The head of the 1 ← 0 band of ²³Na⁹Be

For the ²Σ⁺ state of ²³Na⁹Be, with electron spin ignored, let ρ = r/(2.898 Å) > 0 be the scaled bond length and z = 1 − 1/ρ. At rotational quantum number J, in cm⁻¹,

H_J = 0.31(−d²/dρ² + J(J + 1)/ρ²) + V, V = 36900z² − 51100z³ − 70300z⁴ − 37500z⁵ + 680000z⁶.

The constant B = 0.31 belongs to the reduced mass 6.4742 u. V was fitted to B3LYP/def2-TZVPP energies from 2.49 to 3.73 Å (rms error 0.8 cm⁻¹ about its unrounded minimum) and made to keep a single well outside that range; the rounded numbers define H_J.

Its eigenvalues are E(v, J), v = 0, 1, …. The R branch has lines R(J) = E(1, J + 1) − E(0, J). Find a J at which they stop rising and turn back, and prove it. All claims are about this model, not about experiment.

Bounds, including derived ones, are rounded outwards (lower ones down, upper ones up). Widths come from the rounded bounds, not all of which are printed.

An uncertified grid solution has rotational constants B₀ = 0.306720 and B₁ = 0.299929. With m = J + 1 the lines are then near 205.38 + 0.606649m − 0.006791m², highest at J ≈ 43.7. The centrifugal term −4Dm³, with D = 0.31²/36900 = 2.60×10⁻⁶, moves this to 39.8, and the grid's own lines peak at J = 38. A proof needs opposite signs for

R(38) − R(37) = E(1, 39) − E(1, 38) − E(0, 38) + E(0, 37),
R(39) − R(38) = E(1, 40) − E(1, 39) − E(0, 39) + E(0, 38).

Upper bounds alone decide neither. Sharp lower bounds up to v = 1 need a rough one on v = 2. Sturm's theorem gives V ≥ 18200(z + 0.007)² − 2 on z < 1. This Kratzer potential has the exact levels 18200·1.007²·(1 − g/n²) − 2, with g = 18200/0.31 = 58709.6774 and n = v + ½ + √(g + (J + ½)²). Hence E(2, 37) ≥ 791.7 (n = 247.685496), E(2, 38) ≥ 813.8 (n = 247.840432), E(2, 39) ≥ 836.4 (n = 247.999343) and E(2, 40) ≥ 859.5 (n = 248.162222).

At J = 39, the 2 functions ρ^(328.7 + k) exp(−320ρ), k = 0, 1, have Ritz values θ = 577.83, 772.62, rounded up. The residuals (H − θᵢ)φᵢ of the Ritz vectors have the Gram matrix

G ≈ [62.13, −21.35; −21.35, 225.7].

The distances to 836.4 are d = 258.6, 63.79. Lehmann's lower bounds are the eigenvalues of the matrix form of Temple's formula,

θᵢδᵢⱼ − Gᵢⱼ/√(dᵢdⱼ) ≈ [577.59, 0.17; 0.17, 769.07],

namely E(0, 39) ≥ 577.58 and E(1, 39) ≥ 769.07.

The table's first two rows take their upper bounds from ρ^328.7 to ρ^329.7, times exp(−320ρ), and each later row adds one power at either end. Widths of enclosures are relative to 2B = 0.62, the spacing of lines near the band's origin. Bounds that are not printed are kept to 7 decimals. Lehmann's times leave out optimizing the Kratzer potential and the exponents.

lower bounds | width of E(0, 39) | width of E(1, 39) | R(38) − R(37) | R(39) − R(38) | time
Kratzer | 4680% | 12800% | [−108, 109] | [−108, 109] | 200 ms
Lehmann, 2 functions | 40% | 573% | [−3.9, 3.9] | [−3.9, 3.9] | 30 ms
Lehmann, 4 functions | 0.60% | 555% | [−3.5, 3.5] | [−3.5, 3.5] | 30 ms
Lehmann, 6 functions | 0.093% | 2.8% | [−0.013, 0.023] | [−0.034, 0.005] | 30 ms
Lehmann, 8 functions | 0.00035% | 0.47% | [0.0021, 0.0075] | [−0.0172, −0.0108] | 30 ms
Lehmann, 10 functions | 4.8×10⁻⁵% | 0.014% | [0.00492, 0.00508] | [−0.01387, −0.01367] | 40 ms
Lehmann, 12 functions | 1.6×10⁻⁵% | 0.00065% | [0.0050008, 0.0050081] | [−0.0137679, −0.0137585] | 50 ms

Both signs are first decided with 8 functions. The last row gives

J | E(0, J) | E(1, J + 1) | R(J)
37 | [531.7115928, 531.7115929] | [749.4723460, 749.4723491] | [217.7607531, 217.7607563]
38 | [554.4334333, 554.4334334] | [772.1991905, 772.1991945] | [217.7657571, 217.7657612]
39 | [577.7205888, 577.7205889] | [795.4725822, 795.4725874] | [217.7519933, 217.7519986]

So the R branch of ²³Na⁹Be turns back at J = 38, about 12.4 cm⁻¹ above the band's origin. The rigid estimate 43.7 is 6 lines too late, and the corrected one, 39.8, is 2 lines too late.

Gaps and ratios use the printed bounds unless stated. Intermediate decimals and uncertified values are each rounded from full precision.